CH₃ torsion in 3-acetylthiophene: the A–E splitting

The CH₃ group of 3-acetylthiophene (SMILES CC(=O)c1ccsc1), with the dihedral O–C–C–C(also bonded to H and S) near 0°, turns about its C–C bond. In cm⁻¹, on 2π-periodic functions,

H = −5.3 d²/dφ² + V, V = 477(1 − cos 3φ)/2 − 4(1 − cos 6φ)/2.

V was fitted to MP2/def2-TZVP energies along a relaxed scan, and F = 5.3 comes from the reduced moment of inertia; the rounded numbers define H.

H mixes the waves exp(imφ) only within a class of m modulo 3. Let E_A and E_E be the lowest levels for m ≡ 0 and m ≡ 1, and bound δ = E_E − E_A. All claims are about this model, not about experiment.

Bounds, including derived ones, are rounded outwards (lower ones down, upper ones up). Widths, ratios and the difference of two Ritz values come from the printed numbers.

With c = cos 3φ, V = 234.5 − 238.5c + 4c² ≥ 0. The positive function exp(bc) has local energy Hψ/ψ = V + 47.7(bc − b²(1 − c²)). At b = 1.43 that is 136.9583 − 170.289c + 101.5417c², least at c = 0.839, so by Barta's inequality both levels are at least 65.56.

In plane waves the diagonal is 5.3m² + 236.5, and m is coupled to m ± 3 by −119.25 and to m ± 6 by 1. For E_E keep the 5 waves m = −5, −2, 1, 4, 7, whose diagonal entries are 369, 257.7, 241.8, 321.3, 496.2. The lowest eigenvector of this block is about (0.234, 0.585, 0.674, 0.371, 0.103), and gives E_E ≤ 73.22.

Since V ≥ 0 and E_E ≤ 73.3, on the omitted waves H − E_E is at least the diagonal matrix 5.3m² − 73.3, which is 265.9 at m = −8, 456.7 at m = 10, 568 at m = −11 and 822.4 at m = 13, and larger beyond. Eliminating them (a Schur complement) therefore takes at most Σₘ H_am H_mb/(5.3m² − 73.3) from the block, as a matrix in a and b. The corners lose 119.25²/265.9 + 1²/568 = 53.483 at m = −5 and 119.25²/456.7 + 1²/822.4 = 31.139 at m = 7; the off-diagonal entries beside them lose −0.448 and −0.261, and the diagonal loses 0.00376 at m = −2 and 0.00219 at m = 4. With 69.48 subtracted from its diagonal, the lowered block has the positive pivots 246.0, 130.9, 64.52, 34.74, 0.46. So E_E ≥ 69.48.

Keeping more waves of least |m| in each class gives:

waves | E_A | E_E | δ | width/final δ | time
1 | ≤ 236.5 | ≤ 241.9 | no bound | – | 1 ms
3 | [16, 91] | [−147, 94] | [−238, 78] | 80000 | 9 ms
5 | [70.41, 72.58] | [69.48, 73.22] | [−3.1, 2.9] | 1500 | 20 ms
7 | [71.295, 71.340] | [71.284, 71.377] | [−0.06, 0.09] | 38 | 30 ms
9 | [71.30683, 71.30724] | [71.3106, 71.3118] | [0.0033, 0.0050] | 0.43 | 50 ms
11 | [71.3069039, 71.3069057] | [71.3108697, 71.3108756] | [0.0039640, 0.0039717] | 0.0019 | 70 ms
13 | [71.306904155, 71.306904159] | [71.310870543, 71.310870559] | [0.003966384, 0.003966404] | 5.0×10⁻⁶ | 100 ms

With 1 wave the omitted floor, 47.7 at |m| = 3, is not above the rounded upper bound 236.5, so E_A has no Schur bound. Barta's bound misses E_A by 5.7, or 1400 times δ, and the Schur bound overtakes it with 5 waves. The two levels' brackets separate with 9 waves. The difference of two Ritz values is no bound: with 7 waves it is 0.037. For 3-acetylthiophene the splitting is 118.90 to 118.91 MHz, 0.000748 of the free rotor's value 5.3 cm⁻¹.

Changing one thing at a time:

change | waves | E_A | δ | lower end/0.003966384
CD₃ (F = 2.69) | 17 | [51.409, 51.410] | [2.132×10⁻⁵, 2.133×10⁻⁵] | 0.00538
CT₃ (F = 1.82) | 19 | [42.500, 42.501] | [4.324×10⁻⁷, 4.326×10⁻⁷] | 0.000109
cos 6φ term dropped | 13 | [72.301, 72.302] | [0.00382309, 0.00382314] | 0.964
coefficient 477 lowered to 410 | 13 | [65.736, 65.737] | [0.008849, 0.008850] | 2.23
coefficient 477 raised to 550 | 13 | [76.937, 76.938] | [0.001743, 0.001744] | 0.439

Without the term in cos 6φ H is Mathieu's operator with q = 477/47.7 ≈ 10.0000. The deep-well formula 286.2·√(2/π)·q^(3/4)·exp(−4√q) gives 0.004123, which is 1.08 times the certified 0.00382309.

Gaps and ratios use the printed bounds unless stated. Intermediate decimals and uncertified values are each rounded from full precision. The final splitting is the row with 13 waves.